The order of levels in a Coulomb potential with a 1/r⁴ core in three dimensions

(a) A particle in three dimensions has H = −∇² + V with V = 1/r⁴ − 12/r (ħ²/2m = 1). Let E(n, ℓ) be the level with n radial nodes and angular momentum ℓ ≥ 0. Place E(1, 1) among the nodeless levels E(0, ℓ).
(b) As in (a), with V = 4/r⁴ − 12/r.

Bounds are rounded outwards (lower ones down, upper ones up). Percentages come from the rounded numbers as printed.

(a) Sector ℓ = 1. Writing ψ = rYf(r), with Y a spherical harmonic, makes f a radial function in 5 dimensions, with ∇²f = f″ + 4f′/r and weight r⁴. The Kratzer potential V₀ = 45/(16r²) − 55/(4r) has levels eₙ = −3025/(4(4n + 11)²). Since
  r⁴(V − V₀ + 1/8) = r⁴/8 + 7r³/4 − 45r²/16 + 1 = (r − 1)²(r²/8 + 2r + 1) + r²/16 ≥ 0
min–max gives E(1, 1) ≥ −121/36 − 1/8 = −251/72.

Take φ = r^(3/2) e^(−2r) and the orthogonal χ = (r − 2)φ. Matrix elements are taken as (g, Hh) = ∫(g′h′ + Vgh). Averaging over the normalized φ², ⟨rⁿ⁺¹⟩/⟨rⁿ⟩ = (n + 8)/4, so ⟨1/r⁴⟩ = 32/105, ⟨1/r³⟩ = 32/105, ⟨1/r²⟩ = 8/21, ⟨1/r⟩ = 4/7, ⟨r⟩ = 2 and ⟨r²⟩ = 9/2. Then
  (φ, Hφ) = ⟨4 − 18/r + 9/(4r²) + 1/r⁴⟩ = 4 − 72/7 + 6/7 + 32/105 = −538/105
  (φ, Hχ) = ⟨4r − 28 + 159/(4r) − 9/(2r²) + 1/r³ − 2/r⁴⟩ = 8 − 28 + 159/7 − 12/7 + 32/105 − 64/105 = 73/105
  (χ, Hχ) = ⟨4r² − 38r + 409/4 − 87/r + 10/r² − 4/r³ + 4/r⁴⟩ = 18 − 76 + 409/4 − 348/7 + 80/21 − 128/105 + 128/105 = −139/84
  ‖χ‖² = ⟨r² − 4r + 4⟩ = 9/2 − 8 + 4 = 1/2
The Ritz values solve (E + 538/105)(E + 139/42) = 10658/11025, so E(0, 1) ≤ −253/60 − √((127/140)² + 10658/11025) < −5.55 and E(1, 1) ≤ −253/60 + √((127/140)² + 10658/11025) < −2.87.

Sector ℓ = 2, where ψ = r²f(r) times a harmonic and the weight is r⁶. Take f = φ = √r·e^(−2r), so that f′/φ = 1/(2r) − 2. Averaging over the normalized φ², ⟨rⁿ⁺¹⟩/⟨rⁿ⟩ = (n + 8)/4, so ⟨1/r⁴⟩ = 32/105, ⟨1/r²⟩ = 8/21 and ⟨1/r⟩ = 4/7. Then
  kinetic = ⟨4 − 2/r + 1/(4r²)⟩ = 4 − 8/7 + 2/21 = 62/21
  potential = ⟨−12/r + 1/r⁴⟩ = −48/7 + 32/105 = −688/105
and E(0, 2) ≤ 62/21 − 688/105 = −18/5 = −3.6.

Sector ℓ = 3, where ψ = r³f(r) times a harmonic and the weight is r⁸. Here H ≥ inf U with U = V + div W − W² and div W = W′ + 8W/r. For W = 3/2,
  div W = 12/r and W² = 9/4
  U = 1/r⁴ − 9/4
  r⁴(U + 9/4) = 1 ≥ 0
so E(0, 3) ≥ −9/4 = −2.25.

So E(0, 2) < E(1, 1) < E(0, 3), with −3.49 ≤ E(1, 1) ≤ −2.87, a width of 22% of its numerical height above E(0, 1). Numerically (uncertified), E(1, 1) ≈ −2.912, E(0, 1) ≈ −5.710, E(0, 2) ≈ −3.620 and E(0, 3) ≈ −2.207.

(b) Sector ℓ = 1. Writing ψ = rYf(r), with Y a spherical harmonic, makes f a radial function in 5 dimensions, with ∇²f = f″ + 4f′/r and weight r⁴. The Kratzer potential V₀ = 4/r² − 27/(2r) has levels eₙ = −729/(16(n + 3)²). Since
  r⁴(V − V₀ + 1/20) = r⁴/20 + 3r³/2 − 4r² + 4 = (r − 5/3)²(r²/20 + 5r/3 + 17/12) + 5r/54 + 7/108 ≥ 0
min–max gives E(1, 1) ≥ −729/256 − 1/20 = −3709/1280.

Take φ = r^(5/2) e^(−2r) and the orthogonal χ = (r − 5/2)φ. Averaging over the normalized φ², ⟨rⁿ⁺¹⟩/⟨rⁿ⟩ = (n + 10)/4, so ⟨1/r⁴⟩ = 16/189, ⟨1/r³⟩ = 8/63, ⟨1/r²⟩ = 2/9, ⟨1/r⟩ = 4/9, ⟨r⟩ = 5/2 and ⟨r²⟩ = 55/8. Then
  (φ, Hφ) = ⟨4 − 22/r + 25/(4r²) + 4/r⁴⟩ = 4 − 88/9 + 25/18 + 64/189 = −1531/378
  (φ, Hχ) = ⟨4r − 34 + 255/(4r) − 125/(8r²) + 4/r³ − 10/r⁴⟩ = 10 − 34 + 85/3 − 125/36 + 32/63 − 160/189 = 395/756
  (χ, Hχ) = ⟨4r² − 46r + 629/4 − 725/(4r) + 689/(16r²) − 20/r³ + 25/r⁴⟩ = 55/2 − 115 + 629/4 − 725/9 + 689/72 − 160/63 + 400/189 = −2509/1512
  ‖χ‖² = ⟨r² − 5r + 25/4⟩ = 55/8 − 25/2 + 25/4 = 5/8
The Ritz values solve (E + 1531/378)(E + 2509/945) = 31205/71442, so E(0, 1) ≤ −12673/3780 − √((293/420)² + 31205/71442) < −4.31 and E(1, 1) ≤ −12673/3780 + √((293/420)² + 31205/71442) < −2.39.

Sector ℓ = 2, where ψ = r²f(r) times a harmonic and the weight is r⁶. Take f = φ = r^(3/2) e^(−2r), so that f′/φ = 3/(2r) − 2. Averaging over the normalized φ², ⟨rⁿ⁺¹⟩/⟨rⁿ⟩ = (n + 10)/4, so ⟨1/r⁴⟩ = 16/189, ⟨1/r²⟩ = 2/9 and ⟨1/r⟩ = 4/9. Then
  kinetic = ⟨4 − 6/r + 9/(4r²)⟩ = 4 − 8/3 + 1/2 = 11/6
  potential = ⟨−12/r + 4/r⁴⟩ = −16/3 + 64/189 = −944/189
and E(0, 2) ≤ 11/6 − 944/189 = −1195/378 < −3.16.

Sector ℓ = 3, where ψ = r³f(r) times a harmonic and the weight is r⁸. Here H ≥ inf U with U = V + div W − W² and div W = W′ + 8W/r. For W = 7/5,
  div W = 56/(5r) and W² = 49/25
  U = −49/25 − 4/(5r) + 4/r⁴
  r⁴(U + 11/5) = 6r⁴/25 − 4r³/5 + 4 = (r − 5/2)²(6r²/25 + 2r/5 + 1/2) + 7/8 ≥ 0
so E(0, 3) ≥ −11/5 = −2.2.

So E(0, 2) < E(1, 1) < E(0, 3), with −2.90 ≤ E(1, 1) ≤ −2.39, a width of 26% of its numerical height above E(0, 1). Numerically (uncertified), E(1, 1) ≈ −2.415, E(0, 1) ≈ −4.399, E(0, 2) ≈ −3.176 and E(0, 3) ≈ −2.114.